Young-diagram inequalities for an SU(3) strip with five sites, one triangle and one hexagon per cell

For each n ∈ ℤ, the sites aₙ, bₙ, cₙ, dₙ and fₙ have three states (colours), P swaps two sites, and

H = Σₙ [2 [P(aₙ, bₙ) + P(fₙ, cₙ₊₁) + P(aₙ, cₙ) + P(bₙ, dₙ) + P(dₙ, fₙ) + P(bₙ, fₙ)] + P(cₙ, aₙ₊₁)].

Bound the ground-state energy per cell, e, in exact rationals.

Bounds and percentage ranges are rounded outwards (lower ends down, upper ends up), but values after ≈ are rounded to the nearest. The gap and percentages come from the printed bounds.

Averaged over n, let x = ⟨P(aₙ, bₙ) + P(fₙ, cₙ₊₁)⟩/2, y = ⟨P(aₙ, cₙ)⟩, z = ⟨P(bₙ, dₙ) + P(dₙ, fₙ)⟩/2, u = ⟨P(bₙ, fₙ)⟩ and v = ⟨P(cₙ, aₙ₊₁)⟩, so that e = 4x + 2y + 4z + 2u + v. A block here is two groups of sites, with one coupling inside each and one between them. The sum P(A) of all swaps in a group equals Σ(column − row) over the boxes of its Young diagram, which has at most three rows and is written by row lengths. The swaps across are P(A; B) = P(A ∪ B) − P(A) − P(B), and α⊗β → γ gives the diagrams of A, B and A ∪ B. A block's lowest level, averaged over its images under the lattice's symmetries, is a linear inequality on the means, and a linear program combines these.

Single bonds give x ≥ −1, y ≥ −1, z ≥ −1, u ≥ −1 and v ≥ −1, so e ≥ −4 − 2 − 4 − 2 − 1 = −13. Such blocks of three gain nothing in x, y, z, u and v alone.

Blocks of up to four sites:
- P(c₁, b₂, c₂; a₂) is least for [21]⊗[1] → [211], at −2 − 0 = −2, so x + y + v ≥ −2 (the last optimum had −3).
- P(a₁, d₁, f₁; b₁) is least for [21]⊗[1] → [211], at −2 − 0 = −2, so x + z + u ≥ −2 (was −3).
- 2P(b₁, f₁; d₁) − P(b₁, f₁) is least for [11]⊗[1] → [111], at 2(−3 + 1) − (−1) = −3, tied with [2]⊗[1] → [21], so 4z − u ≥ −3.
Then e = (3/5)x + (x + y + v) + (12/5)(x + z + u) + y + (2/5)(4z − u) ≥ −3/5 − 2 − 24/5 − 1 − 6/5 = −48/5 = −9.6. An optimal point is x = −1, y = −1, z = −4/5, u = −1/5, v = 0. Such blocks of five or six gain nothing in x, y, z, u and v alone.

Bring in the uncoupled p = ⟨P(bₙ, cₙ) + P(fₙ, aₙ₊₁)⟩/2, which must cancel in the end:
- P(c₁, f₁, b₂, c₂; a₂) is least for [22]⊗[1] → [221], at −2 − 0 = −2, tied with [31]⊗[1] → [311], so x + y + v + p ≥ −2.
- 2P(b₁, c₁; a₁) − P(b₁, c₁) is least for [11]⊗[1] → [111], at 2(−3 + 1) − (−1) = −3, tied with [2]⊗[1] → [21], so 2x + 2y − p ≥ −3.
Then e = (7/10)(x + y + v) + (3/10)(x + y + v + p) + (3/10)(2x + 2y − p) + (12/5)(x + z + u) + (2/5)y + (2/5)(4z − u) ≥ −7/5 − 3/5 − 9/10 − 24/5 − 2/5 − 6/5 = −93/10 = −9.3. An optimal point is x = −1/2, y = −1, z = −9/10, u = −3/5, v = −1/2, p = 0.

All two-group blocks of up to six among seven consecutive sites (ordered a₁, b₁, c₁, d₁, f₁, a₂, …), with 19 unknowns, give e ≥ −2401/260 ≈ −9.2346 from 13 inequalities, a separate certificate that is not printed. The uncoupled p was picked with hindsight, by trying subsets of the means in this program's certificate.

From above, take products of antisymmetrized blocks. A swap is −1 inside one, and between blocks its mean is the chance of equal colours. Periods of 1 and 2 cells were searched.
- Single sites, repeated every cell: give colour 1 to a₁, d₁, colour 2 to b₁, c₁ and colour 3 to f₁. Then x = 0, y = 0, z = 0, u = 0 and v = 0, so e ≤ 0.
- Pairs, repeated every two cells: antisymmetrize a₁c₁ in colours {1, 2}, d₁f₁ in colours {1, 2}, a₂c₂ in colours {1, 3} and d₂f₂ in colours {1, 3}; give colour 2 to b₂ and colour 3 to b₁. Then x = (2×0 + 2×1/4)/4 = 1/8, y = −1, z = (−2×1 + 2×0)/4 = −1/2, u = 0 and v = 1/4, so e ≤ −13/4 = −3.25.
- Up to three sites, repeated every two cells: antisymmetrize a₁c₁ in colours {1, 2}, b₁d₁f₁ in a singlet, a₂c₂ in colours {1, 3} and b₂d₂f₂ in a singlet. Then x = 1/3, y = −1, z = −1, u = −1 and v = 1/4, so e ≤ −77/12 ≈ −6.4167.

Numerically, weighted clusters of 9 sites certify e ≥ −8.082 (0.3 s for the best cluster tried), and a matrix-product state of bond dimension 32 certifies e ≤ −7.609 (3 s). The gap between the rational bounds −2401/260 (from all two-group blocks) and −77/12 is 2.82, about 24% of the best upper bound's depth below the infinite-temperature energy of 13/3. By the numerical bounds, the rational lower bound's own error is 40 to 58% of that gap.

The matrix-product state has x = −0.185, y = −0.851, z = −0.886, u = −0.798, v = −0.029 and p = 0.295 (uncertified). Its excess over −93/10, which includes its own error, is the sum of each inequality's slack times its multiplier:

inequality | slack | multiplier | product
x + y + v ≥ −2 | 0.935 | 7/10 | 0.655
x + y + v + p ≥ −2 | 1.230 | 3/10 | 0.369
2x + 2y − p ≥ −3 | 0.633 | 3/10 | 0.190
x + z + u ≥ −2 | 0.131 | 12/5 | 0.314
y ≥ −1 | 0.149 | 2/5 | 0.060
4z − u ≥ −3 | 0.254 | 2/5 | 0.102

These products, from the rounded means, add up to 1.690.

With coupling J on the v bonds, e = 4x + 2y + 4z + 2u + Jv. Leaving out the uncoupled pairs, the inequalities above give:

J | optimal x, y, z, u, v | e ≥
0 to 8/5 | −1, −1, −4/5, −1/5, 0 | −48/5
8/5 to 8 | 0, −1, −1, −1, −1 | −8 − J